Is Seidl's plan optimal for four electrons with a softened Coulomb repulsion?

On a continuous line, the unit cells from x = 0 to 11 have constant densities ρ = A 0.05, B 0.1, C 0.1, D 0.15, E 0.2, F 0.25, G 0.35, H 0.45, J 0.6, K 0.8, L 0.95. Pairs at distance d repel with w = 1/√(d² + 25). V is the least mean repulsion of any plan, a joint distribution of the 4 positions with density ρ.

Bounds on V are rounded outwards (lower ones down, upper ones up), and percentages come from the printed numbers. Numbers after “at least” are rounded down, and those after “within” up, as is the constant κ.

With ∫xρ = 31.55 and ∫x²ρ ≈ 275.03, the mean d² of a pair is at most (2/3)(275.03 − 995.4/4) ≈ 17.5, which would need a fixed centre of mass. As w is falling and convex in d², V ≥ 0.920.

The running totals of ρ are 0.05, 0.15, 0.25, 0.4, 0.6, 0.85, 1.2, 1.65, 2.25, 3.05, 4. Seidl's plan puts particles where they reach t, t + 1, t + 2 and t + 3, for t uniform in (0, 1), moving linearly through
t | positions | repulsion, at the unrounded positions
0 | 0, 6.43, 8.58, 9.94 | 0.854
0.05 | 1, 6.57, 8.67, 10 | 0.883
0.15 | 2, 6.86, 8.83, 10.11 | 0.914
0.2 | 2.5, 7, 8.92, 10.16 | 0.931
0.25 | 3, 7.11, 9, 10.21 | 0.948
0.4 | 4, 7.44, 9.19, 10.37 | 0.983
0.6 | 5, 7.89, 9.44, 10.58 | 1.018
0.65 | 5.2, 8, 9.5, 10.63 | 1.025
0.85 | 6, 8.33, 9.75, 10.84 | 1.051
1 | 6.43, 8.58, 9.94, 11 | 1.064
Integrating over t gives V ≤ 0.988638. The plan would be optimal if w were convex in d, but w is concave below d ≈ 3.54. The tangent at d = 6.37 stays under w down to 0, and using it on that stretch makes w convex and gives V ≥ 0.953021. The two differ because neighbours come within 1.07.

A plan on cell centres becomes a continuous one, with the same distances, when all particles slide together across their cells. This one gives V ≤ 0.9872:
probability | cells | d | repulsion, rounded
0.05 | AHKK | 7, 9, 9, 2, 2, 0 | 0.11625 + 0.09713 + 0.09713 + 0.18570 + 0.18570 + 0.20000 = 0.88191
0.1 | BJJL | 7, 7, 9, 0, 2, 2 | 0.11625 + 0.11625 + 0.09713 + 0.20000 + 0.18570 + 0.18570 = 0.90103
0.1 | CJJL | 6, 6, 8, 0, 2, 2 | 0.12804 + 0.12804 + 0.10600 + 0.20000 + 0.18570 + 0.18570 = 0.93348
0.05 | DJJL | 5, 5, 7, 0, 2, 2 | 0.14142 + 0.14142 + 0.11625 + 0.20000 + 0.18570 + 0.18570 = 0.97049
0.1 | DJKK | 5, 6, 6, 1, 1, 0 | 0.14142 + 0.12804 + 0.12804 + 0.19612 + 0.19612 + 0.20000 = 0.98974
0.2 | EHKL | 3, 5, 6, 2, 3, 1 | 0.17150 + 0.14142 + 0.12804 + 0.18570 + 0.17150 + 0.19612 = 0.99428
0.05 | FGKL | 1, 4, 5, 3, 4, 1 | 0.19612 + 0.15617 + 0.14142 + 0.17150 + 0.15617 + 0.19612 = 1.01750
0.2 | FHKL | 2, 4, 5, 2, 3, 1 | 0.18570 + 0.15617 + 0.14142 + 0.18570 + 0.17150 + 0.19612 = 1.03661
0.05 | GGKL | 0, 3, 4, 3, 4, 1 | 0.20000 + 0.17150 + 0.15617 + 0.17150 + 0.15617 + 0.19612 = 1.05146
0.1 | GGLL | 0, 4, 4, 4, 4, 0 | 0.20000 + 0.15617 + 0.15617 + 0.15617 + 0.15617 + 0.20000 = 1.02468

For a lower bound, take any plan and round each coordinate up or down at random, independently and without bias, to a mesh of spacing h. That adds a variance of h²/6 on average, so if w″ ≤ κ the repulsion rises by at most κh²/6 for each pair, or κh² in all. Here w″ peaks at d² = 37.5, and κ = 0.00162 suffices. Whatever the plan, each cell's weight goes equally to its ends, giving node occupations m. So for any potential u on the nodes, the rounded plan costs at least the mesh bound, Σmu + min(repulsion − Σu), minimized over all their configurations. For h = 1, with an optimal u rounded:
x = 0, 1, 2, 3, 4, 5, 6, 7, 8, 9, 10, 11: m = 0.025, 0.075, 0.1, 0.125, 0.175, 0.225, 0.3, 0.4, 0.525, 0.7, 0.875, 0.475; u = 0, 0.0283, 0.0595, 0.0943, 0.1327, 0.1746, 0.2145, 0.2413, 0.2539, 0.2552, 0.2361, 0.2017
Rounded down, Σmu is 0.85757 and the minimum is 0.12341, with particles at 2, 7, 10 and 10.

Finer meshes, with upper bounds from sliding plans across cells of side h (the best of which stands for V in gap/V), give
h | nodes | mesh bound | κh², rounded up | V ≥ | V ≤ | gap/V | time
1 | 12 | 0.9809 | 0.0017 | 0.9792 | 0.9872 | 0.81% | 0.02 s
1/2 | 23 | 0.98359 | 0.00041 | 0.98318 | 0.98515 | 0.20% | 0.04 s
1/4 | 45 | 0.98421 | 0.00011 | 0.98410 | 0.98459 | 0.050% | 0.2 s
1/8 | 89 | 0.984366 | 0.000026 | 0.984340 | 0.984462 | 0.012% | 2 s

In the finest mesh plan, particles can coincide, and the centre of mass has variance 0.22, against 0.56 in Seidl's. A particle's mean distance to its nearest neighbour, by its cell, is (uncertified)
cell | A | B | C | D | E | F | G | H | J | K | L
Seidl's plan | 6.00 | 5.21 | 4.49 | 3.78 | 3.17 | 2.62 | 2.12 | 1.72 | 1.37 | 1.15 | 1.17
mesh plan | 6.81 | 6.03 | 5.33 | 4.63 | 3.89 | 1.80 | 0.51 | 1.67 | 0.51 | 0.75 | 1.16

The best of these bounds are 0.984340 ≤ V ≤ 0.984462, so Seidl's plan is too high by at least 0.42%. Changing the range in w = 1/√(d² + s), and taking the better of the mesh h = 1/8 and the bounds from Seidl's plan:
s | V ≥ | V ≤ | Seidl's plan | which is
2.25 | 1.9183 | 1.9196 | 1.9196 | within 0.068%, but not proved optimal
9 | 1.3819 | 1.3824 | 1.3850 | too high by at least 0.18%
64 | 0.67858 | 0.67863 | 0.68131 | too high by at least 0.39%
225 | 0.38642 | 0.38644 | 0.38727 | too high by at least 0.21%